Which excitation classes a density-matrix bound needs: indole (C₈H₇N), (8e, 8o)

The model geometry is planar Cs, with these bond lengths in Å: C1–C2 1.40; C1–C8 1.38; C2–C3 1.38; C3–C4 1.39; C4–N 1.37; C4–C7 1.42; C5–N 1.37; C5–C6 1.36; C6–C7 1.42; C7–C8 1.39; C1–H1 1.08; C2–H2 1.08; C3–H3 1.08; N–H4 1.01; C5–H5 1.07; C6–H6 1.07; C8–H7 1.08. Angles: C4–C3–C2 118°, C1–C2–C3 121°, N–C4–C3 131°, C7–C4–C3 122°, C5–N–C4 109°, H3–C3–C2 121°, H2–C2–C3 120°, H1–C1–C2 119°, H4–N–C4 126°, H7–C8–C1 121°, H5–C5–N 121°, H6–C6–C7 126°. H is the Coulomb Hamiltonian of 8 electrons in the 8 natural orbitals of a ¹A′ CASSCF/6-31G solution, with 27 inner orbitals (23 a′, 4 a″) kept full. This finite model is defined by its integrals in double precision, and its lower bounds say nothing about the continuum.

Orbitals (Cs labels; main atomic weights):
1 (a′): σ(C5–N, C5–H5); C5 2p 24%, H5 1s 23%, C5 2s 20%
2 (a′): σ(C4–N); N 2p 25%, C4 2p 21%, C5 2p 17%
3 (a′): σ(C–N); N 2p 45%, C5 2p 31%
4 (a″): π on N; N 2p 80%
5 (a″): π*(C–N, C–C); C5 2p 22%, C4 2p 18%, N 2p 16%, non-valence 32%
6 (a′): σ*(C5–N); N 2p 28%, C5 2s 26%, C5 2p 23%
7 (a′): σ*(C4–N); C4 2p 32%, N 2p 19%, C4 2s 18%
8 (a′): σ*(C5–H5); C5 2p 42%, H5 1s 42%

The determinant Φ with occupations |22220000⟩ lies at −361.3346 hartree. E is H's lowest singlet eigenvalue, in millihartree (mEh) from there, and −E will be called the correlation energy. If operators are sorted by whether each index is filled or empty in Φ, which classes tighten the lower bound?

Energy bounds are rounded outwards (lower ones down, upper ones up). The gaps and percentages that follow come from the printed numbers.

⟨H⟩ is linear in the one- and two-electron density matrices (the moments), so its minimum under conditions that every state obeys is a lower bound, here certified in interval arithmetic. The minimizing moments are called the optimum. With annihilators a, occupations n = a†a and their total N, ⟨B†B⟩ ≥ 0 for any linear combination B of monomials aa (D), a†a† (Q) or a†a (G). For aaa (T1) or a†aa (T2), the three-electron terms cancel in ⟨B†B + BB†⟩ ≥ 0. The moments are spin-invariant, and obey the sum rules ⟨X(N − 8)⟩ = ⟨XS_z⟩ = 0 for X = 1 or a†a.

Full CI (924 ¹A′ functions) gives a state Ψ with the leading weights |22220000⟩ 0.960, |22202000⟩ 0.0066, |22111100⟩ 0.0050, |21211010⟩ 0.0038, |22020200⟩ 0.0021, |20220020⟩ 0.0021 and occupations 1.985, 1.983, 1.978, 1.973, 0.026, 0.021, 0.018, 0.016. Ψ proves E ≤ −91.564 and is numerically exact, so a lower bound's gap to that is its own slack. DQG gives E ≥ −96.89 in 0.2 s, a gap of 5.326 mEh, or 5.8% of the correlation energy.

Write o for an annihilator on the filled orbitals 1, 2, 3 and 4, and v for one on the empty 5, 6, 7 and 8. The column Φ has ⟨B†B⟩, or ⟨B†B + BB†⟩, in Φ for a monomial B on distinct spin orbitals. Moments are uncertified. Barring one class of monomials from the B of DQG gives:
class | monomials | Φ | E ≥ without it | factor on the gap
oo (D) | C(8,2) = 28 | 1 | −99.90 | ×1.57
ov (D) | 8×8 = 64 | 0 | −97.12 | ×1.04
vv (D) | C(8,2) = 28 | 0 | −99.97 | ×1.58
o†o† (Q) | C(8,2) = 28 | 0 | −100.62 | ×1.70
o†v† (Q) | 8×8 = 64 | 0 | −97.15 | ×1.05
v†v† (Q) | C(8,2) = 28 | 1 | −100.57 | ×1.69
o†o (G) | 8×8 = 64 | 0 | −149.5 | ×10.9
o†v (G) | 8×8 = 64 | 0 | −443 | ×66.0
v†o (G) | 8×8 = 64 | 1 | −439 | ×65.2
v†v (G) | 8×8 = 64 | 0 | −153.2 | ×11.6

Without vv, the optimum violates D, for example on orbitals 4 [π on N], 5 [π*(C–N, C–C)] and 8 [σ*(C5–H5)]. Take B₁ = a₄↓a₄↑, B₂ = a₅↓a₅↑ and B₃ = a₈↓a₈↑.
rounded mean of | Ψ | optimum
B₁†B₁ = n₄↑n₄↓ | 0.9807 | 0.9812
B₂†B₂ = n₅↑n₅↓ | 0.0071 | 0.0069
B₃†B₃ = n₈↑n₈↓ | 0.0048 | 0.0034
B₁†B₂ = a†₄↑a†₄↓a₅↓a₅↑ | −0.0819 | −0.0889
B₁†B₃ = a†₄↑a†₄↓a₈↓a₈↑ | −0.0025 | −0.0006
B₂†B₃ = a†₅↑a†₅↓a₈↓a₈↑ | 0.0005 | −0.0051
For B = B₁ + 8B₂ + 5B₃, the last column gives ⟨B†B⟩ = 0.9812 + 64×0.0069 + 25×0.0034 − 16×0.0889 − 10×0.0006 − 80×0.0051 = −0.3286, against 0.2597 in Ψ.

Without o†o†, the optimum violates Q, for example on orbitals 1 [σ(C5–N, C5–H5)], 4 [π on N] and 5 [π*(C–N, C–C)]. Take B₁ = a†₅↑a†₅↓, B₂ = a†₄↑a†₄↓ and B₃ = a†₁↑a†₁↓.
rounded mean of | Ψ | optimum
B₁†B₁ = (1−n₅↑)(1−n₅↓) = 1 − n₅↑ − n₅↓ + n₅↑n₅↓ | 0.9809 | 0.9815
B₂†B₂ = (1−n₄↑)(1−n₄↓) = 1 − n₄↑ − n₄↓ + n₄↑n₄↓ | 0.0073 | 0.0064
B₃†B₃ = (1−n₁↑)(1−n₁↓) = 1 − n₁↑ − n₁↓ + n₁↑n₁↓ | 0.0031 | 0.0017
B₁†B₂ = a₅↓a₅↑a†₄↑a†₄↓ = a†₄↑a†₄↓a₅↓a₅↑ | −0.0819 | −0.0886
B₁†B₃ = a₅↓a₅↑a†₁↑a†₁↓ = a†₁↑a†₁↓a₅↓a₅↑ | −0.0054 | −0.0381
B₂†B₃ = a₄↓a₄↑a†₁↑a†₁↓ = a†₁↑a†₁↓a₄↓a₄↑ | 0.0009 | −0.0015
For B = B₁ + 6B₂ + 5B₃, the last column gives ⟨B†B⟩ = 0.9815 + 36×0.0064 + 25×0.0017 − 12×0.0886 − 10×0.0381 − 60×0.0015 = −0.2798, against 0.3384 in Ψ.

Without o†v, the optimum violates G, for example on orbitals 3 [σ(C–N)], 4 [π on N], 5 [π*(C–N, C–C)] and 6 [σ*(C5–N)]. Take B₁ = a†₅↑a₄↑, B₂ = a†₄↓a₅↓ and B₃ = a†₃↑a₆↑.
rounded mean of | Ψ | optimum
B₁†B₁ = n₄↑(1−n₅↑) = n₄↑ − n₄↑n₅↑ | 0.986 | 0.939
B₂†B₂ = (1−n₄↓)n₅↓ = n₅↓ − n₄↓n₅↓ | 0.012 | 0.060
B₃†B₃ = (1−n₃↑)n₆↑ = n₆↑ − n₃↑n₆↑ | 0.006 | 0.051
B₁†B₂ = a†₄↑a₅↑a†₄↓a₅↓ = a†₄↑a†₄↓a₅↓a₅↑ | −0.082 | −0.237
B₁†B₃ = a†₄↑a₅↑a†₃↑a₆↑ = −a†₃↑a†₄↑a₆↑a₅↑ | 0.030 | 0.220
B₂†B₃ = a†₅↓a₄↓a†₃↑a₆↑ = −a†₃↑a†₅↓a₆↑a₄↓ | −0.005 | 0.000
For B = B₁ + 2B₂ − 2B₃, the last column gives ⟨B†B⟩ = 0.939 + 4×0.060 + 4×0.051 − 4×0.237 − 4×0.220 − 8×0.000 = −0.445, against 0.650 in Ψ.

Now add one three-index class to DQG. An eigenvalue is the least value of a condition's mean square over B with coefficients of norm 1, here at the DQG optimum (– if above −10⁻⁵).
class | monomials | Φ | eigenvalue | E ≥ | gap closed
ooo (T1) | C(8,3) = 56 | 1 | – | −96.89 | 0%
oov (T1) | C(8,2)×8 = 224 | 0 | −0.0033 | −94.68 | 41%
ovv (T1) | 8×C(8,2) = 224 | 0 | −0.0029 | −94.49 | 45%
vvv (T1) | C(8,3) = 56 | 1 | – | −96.89 | 0%
o†oo (T2) | 8×C(8,2) = 224 | 0 | −0.00099 | −96.88 | 0.2%
o†ov (T2) | 8×8×8 = 512 | 0 | −0.0023 | −95.04 | 35%
o†vv (T2) | 8×C(8,2) = 224 | 1 | – | −96.89 | 0%
v†oo (T2) | 8×C(8,2) = 224 | 1 | – | −96.89 | 0%
v†ov (T2) | 8×8×8 = 512 | 0 | −0.0024 | −94.86 | 38%
v†vv (T2) | 8×C(8,2) = 224 | 0 | −0.00048 | −96.88 | 0.2%

Within ovv, the DQG optimum violates T1, for example on orbitals 2 [σ(C4–N)], 3 [σ(C–N)], 6 [σ*(C5–N)] and 8 [σ*(C5–H5)]. Take B₁ = a₈↑a₆↑a₂↑ and B₂ = a₈↑a₆↑a₃↑ (braces are anticommutators).
rounded mean of | Ψ | DQG
{B₁†, B₁} = n₂↑n₆↑n₈↑ + (1−n₂↑)(1−n₆↑)(1−n₈↑) = 1 − n₂↑ − n₆↑ − n₈↑ + n₂↑n₆↑ + n₂↑n₈↑ + n₆↑n₈↑ | 0.0057 | 0.0042
{B₂†, B₂} = n₃↑n₆↑n₈↑ + (1−n₃↑)(1−n₆↑)(1−n₈↑) | 0.0017 | 0.0002
{B₁†, B₂} = [n₆↑n₈↑ − (1−n₆↑)(1−n₈↑)]a†₂↑a₃↑ = −(1 − n₆↑ − n₈↑)a†₂↑a₃↑ | 0.0024 | 0.0017
In the last column the cross term's size exceeds the Cauchy–Schwarz limit √(0.0042×0.0002) = 0.0009. For B = B₁ − 2B₂, ⟨B†B + BB†⟩ = 0.0042 + 4×0.0002 − 4×0.0017 = −0.0018, against 0.0029 in Ψ. Alone, this 2×2 block gains next to nothing.

Two classes in the same B also bring their cross terms. The best six of the 21 pairs within T1 or T2:
pair | their separate shares | E ≥ | gap closed
o†oo with v†ov | 0.2% and 38% | −93.66 | 61%
o†ov with v†vv | 35% and 0.2% | −93.69 | 60%
oov with ovv | 41% and 45% | −93.90 | 56%
ooo with ovv | 0% and 45% | −94.03 | 54%
o†ov with v†oo | 35% and 0% | −94.15 | 51%
oov with vvv | 41% and 0% | −94.15 | 51%

Across o†oo and v†ov, the DQG optimum violates T2, for example on orbitals 1 [σ(C5–N, C5–H5)], 2 [σ(C4–N)], 3 [σ(C–N)], 4 [π on N], 5 [π*(C–N, C–C)], 6 [σ*(C5–N)] and 7 [σ*(C4–N)]. Take B₁ = a†₄↓a₃↑a₁↑, B₂ = a†₅↓a₇↑a₃↑, B₃ = a†₅↓a₆↑a₁↑ and B₄ = a†₅↓a₇↑a₂↑, with {B₁†, B₄} = 0.
rounded mean of | Ψ | DQG
{B₁†, B₁} = n₁↑n₃↑(1−n₄↓) + (1−n₁↑)(1−n₃↑)n₄↓ = n₄↓ + n₁↑n₃↑ − n₁↑n₄↓ − n₃↑n₄↓ | 0.01035 | 0.01206
{B₂†, B₂} = n₃↑(1−n₅↓)n₇↑ + (1−n₃↑)n₅↓(1−n₇↑) | 0.00722 | 0.00473
{B₃†, B₃} = n₁↑(1−n₅↓)n₆↑ + (1−n₁↑)n₅↓(1−n₆↑) | 0.00573 | 0.00374
{B₄†, B₄} = n₂↑(1−n₅↓)n₇↑ + (1−n₂↑)n₅↓(1−n₇↑) | 0.00290 | 0.00218
{B₁†, B₂} = −[n₃↑ + (1−n₃↑)]a†₁↑a†₅↓a₇↑a₄↓ = −a†₁↑a†₅↓a₇↑a₄↓ | 0.00164 | 0.00102
{B₁†, B₃} = [n₁↑ + (1−n₁↑)]a†₃↑a†₅↓a₆↑a₄↓ = a†₃↑a†₅↓a₆↑a₄↓ | 0.00534 | 0.00606
{B₂†, B₃} = [(1−n₅↓) + n₅↓]a†₃↑a†₇↑a₆↑a₁↑ = a†₃↑a†₇↑a₆↑a₁↑ | 0.00194 | 0.00247
{B₂†, B₄} = [(1−n₅↓)n₇↑ − n₅↓(1−n₇↑)]a†₃↑a₂↑ = −(n₅↓ − n₇↑)a†₃↑a₂↑ | −0.00201 | −0.00233
{B₃†, B₄} = [(1−n₅↓) + n₅↓]a†₁↑a†₆↑a₇↑a₂↑ = a†₁↑a†₆↑a₇↑a₂↑ | 0.00048 | 0.00017
For B = B₁ + B₂ − 2B₃ + B₄, the last column gives ⟨B†B + BB†⟩ = 0.01206 + 0.00473 + 4×0.00374 + 0.00218 + 2×0.00102 − 4×0.00606 − 4×0.00247 − 2×0.00233 − 4×0.00017 = −0.00349, against 0.01161 in Ψ. Alone, this 4×4 block gives E ≥ −96.87, closing 0.4% of the gap.

Across o†ov and v†vv, the DQG optimum violates T2, for example on orbitals 2 [σ(C4–N)], 3 [σ(C–N)], 4 [π on N], 5 [π*(C–N, C–C)], 6 [σ*(C5–N)] and 8 [σ*(C5–H5)]. Take B₁ = a†₅↓a₈↑a₆↑, B₂ = a†₄↓a₈↑a₃↑ and B₃ = a†₄↓a₈↑a₂↑.
rounded mean of | Ψ | DQG
{B₁†, B₁} = (1−n₅↓)n₆↑n₈↑ + n₅↓(1−n₆↑)(1−n₈↑) = n₅↓ − n₅↓n₆↑ − n₅↓n₈↑ + n₆↑n₈↑ | 0.01054 | 0.01115
{B₂†, B₂} = n₃↑(1−n₄↓)n₈↑ + (1−n₃↑)n₄↓(1−n₈↑) | 0.00637 | 0.00443
{B₃†, B₃} = n₂↑(1−n₄↓)n₈↑ + (1−n₂↑)n₄↓(1−n₈↑) | 0.00518 | 0.00243
{B₁†, B₂} = [n₈↑ + (1−n₈↑)]a†₄↓a†₆↑a₅↓a₃↑ = a†₄↓a†₆↑a₅↓a₃↑ | 0.00534 | 0.00606
{B₁†, B₃} = [n₈↑ + (1−n₈↑)]a†₄↓a†₆↑a₅↓a₂↑ = a†₄↓a†₆↑a₅↓a₂↑ | 0.00018 | 0.00031
{B₂†, B₃} = [(1−n₄↓)n₈↑ − n₄↓(1−n₈↑)]a†₃↑a₂↑ = −(n₄↓ − n₈↑)a†₃↑a₂↑ | 0.00189 | 0.00238
For B = B₁ − 2B₂ + 2B₃, the last column gives ⟨B†B + BB†⟩ = 0.01115 + 4×0.00443 + 4×0.00243 − 4×0.00606 + 4×0.00031 − 8×0.00238 = −0.00345, against 0.02098 in Ψ. Alone, this 3×3 block gains next to nothing.

From the best pair, classes are added according to the eigenvalue that they expose at the last optimum.
added | eigenvalue | spin-adapted operators | E ≥ | gap over −E | DQG gap closed | seconds
o†oo, v†ov | −0.0039 | 280 | −93.66 | 2.3% | 61% | 0.5
o†vv | −0.0020 | 368 | −92.659 | 1.2% | 79% | 0.7
o†ov | −0.00055 | 560 | −92.205 | 0.70% | 88% | 2.2
v†vv | −0.00017 | 648 | −91.891 | 0.36% | 94% | 3.8
v†oo | −0.00004 | 736 | −91.790 | 0.25% | 96% | 4.4
ooo, oov, ovv, vvv | not calculated | 960 | −91.790 | 0.25% | 96% | 3.9

With 29% of the operators, o†oo and v†ov bring 63% of what all of T1 and T2 bring.